Bounds from concavity in the Hubbard model on a chain with four-rings, pentagons and four sites per cell at n = 1

Spin-½ electrons move on an infinite one-dimensional lattice with sites A, B, C and D in each cell. Each cell's bonds, with the far end's cell offset in brackets, are of four types:
  α: A–C, B–C
  β: A–D, B–D
  γ: C–D(1)
  δ: D–A(1), D–B(1)
Coordination numbers are 3 for A, B and C, and 5 for D.

  H = −Σ_bonds t T_ij + Σ_sites U d_i,

with T_ij = Σ_σ (c†_iσ c_jσ + h.c.), n_i = n_i↑ + n_i↓ and d_i = n_i↑ n_i↓. Here t = 1 and U = 8. There is n = 1 electron per site, and e is the ground-state energy per site. What do energy bounds at other values of U prove about w = ⟨∂H/∂U⟩ per site, in any ground state at U = 8?

Bounds on e and w are rounded outwards (lower ones down, upper ones up). Gaps come from the printed numbers.

Here w = 0.5⟨d_i on A and B⟩ + 0.25⟨d_i on C⟩ + 0.25⟨d_i on D⟩, averaged over equivalent terms. The ground state at U = 8 is a trial state at any other U, so e(U) ≤ e(8) + (U − 8)w. A lower bound at a larger U therefore limits w from below, and one at a smaller U from above.

Lower bounds come from Anderson's argument. In a symmetry-averaged state equivalent terms have equal means, so one cell of H − μ Σ n_i has the same mean as any cluster operator h with the same total coefficient for each type of term. That mean is at least the lowest level of h over all particle numbers, or the sum of these if several clusters share h. The equivalent sites are A ~ B. The coefficients are optimized on the sites D0 A1 C1 D1 (I) and A0 B0 C0 D1 (II), and then on A0 B0 C0 D0 A1 B1 C1 D1, there with T_ij and S_i·S_j allowed on further pairs (S_i the spin at i), in 10 s a point. Sites are named by position, so B1 is site B of cell 1. Upper bounds are from matrix-product states of bond dimension up to 56. The gap between the two is given relative to the energy that the upper bound gains over uncorrelated sites, filled at random so as to minimize just the on-site terms. These have energy 0.

At U = 8, with sites numbered from 1 as listed, the coefficients on four sites, at μ = 4, round to
  h on I = −1.02 T_23 − 2 T_24 − 2 T_12 + 16 d_2 − 0.13 d_3 + 3.01 d_1 + 3.01 d_4 − 8 n_2 + 0.06 n_3 − 1.5 n_1 − 1.51 n_4.
  h on II = −0.98(T_13 + T_23)/2 − T_34 + 8.13 d_3 + 1.98 d_4 − 4.06 n_3 − 0.99 n_4.
With 0, 1, 2, … electrons the lowest levels are about 0.00, −9.16, −12.51, −13.555, −13.558, −13.564, −12.52, −9.17, −0.01 on I; 0.00, −4.46, −5.93, −5.979, −5.979, −5.979, −5.93, −4.46, 0.01 on II. The proved minima give e ≥ [−13.5645 − 5.9790 + 4 × 4]/4 ≥ −0.886. A separate certificate, not shown, has less rounded coefficients, and its own minima over all particle numbers give −0.885.

At U = 16, the coefficients on four sites, at μ = 8, round to
  h on I = −1.02 T_23 − 2 T_24 − 2 T_12 + 32 d_2 − 0.08 d_3 + 6.14 d_1 + 6.14 d_4 − 16 n_2 + 0.04 n_3 − 3.07 n_1 − 3.07 n_4.
  h on II = −0.98(T_13 + T_23)/2 − T_34 + 16.08 d_3 + 3.72 d_4 − 8.04 n_3 − 1.86 n_4.
The levels are about 0.00, −16.65, −20.87, −23.486, −23.487, −23.486, −20.87, −16.65, 0.00 on I; 0.00, −8.25, −10.365, −10.400, −10.400, −10.400, −10.365, −8.25, 0.00 on II. The proved minima give e ≥ [−23.4866 − 10.4001 + 8 × 4]/4 ≥ −0.472.

The table's other lower bounds, including all those on 8 sites, come from separate certificates that are not shown. Unless stated otherwise, what follows uses the better lower bound in each row.
U | lower bound, 4 sites | lower bound, 8 sites | upper bound | gap
0 | −2.110 | −1.552 | – | –
2 | −1.682 | −1.164 | – | –
4 | −1.345 | −0.888 | −0.715 | 24%
6 | −1.083 | −0.693 | – | –
8 | −0.885 | −0.558 | −0.439 | 27%
12 | −0.624 | −0.392 | – | –
16 | −0.472 | −0.298 | −0.239 | 25%
24 | −0.314 | −0.201 | – | –
32 | −0.234 | −0.151 | – | –

The chords from U = 8 are:
  to 0: w ≤ (−0.439 + 1.552)/8 ≤ 0.140
  to 2: w ≤ (−0.439 + 1.164)/6 ≤ 0.121
  to 4: w ≤ (−0.439 + 0.888)/4 ≤ 0.113
  to 6: w ≤ (−0.439 + 0.693)/2 ≤ 0.127
  to 12: w ≥ (−0.392 + 0.439)/4 ≥ 0.011
  to 16: w ≥ (−0.298 + 0.439)/8 ≥ 0.017
  to 24: w ≥ (−0.201 + 0.439)/16 ≥ 0.014
  to 32: w ≥ (−0.151 + 0.439)/24 ≥ 0.012
So 0.017 ≤ w ≤ 0.113, from U = 16 and 4. The trial state has 0.044 (uncertified). With four sites the range is 0.008 to 0.208. The short chord to 12 is not the best, and over so small a step the gap 0.119 amounts to 0.030 in w.

At U = 4 the best chords go to 12 and 0: w ≥ (−0.392 + 0.715)/8 ≥ 0.040 and w ≤ (−0.715 + 1.552)/4 ≤ 0.210, against 0.105 in the trial state.
At U = 16 the best chords go to 32 and 12: w ≥ (−0.151 + 0.239)/16 ≥ 0.005 and w ≤ (−0.239 + 0.392)/4 ≤ 0.039, against 0.014 in the trial state.
Thus w falls by at least 0.001 from U = 4 to 16. Concavity also fills in the table: e(10) is at least the average of −0.558 and −0.392, so at least −0.475, and at most −0.439 + 2 × (0.113) ≤ −0.213.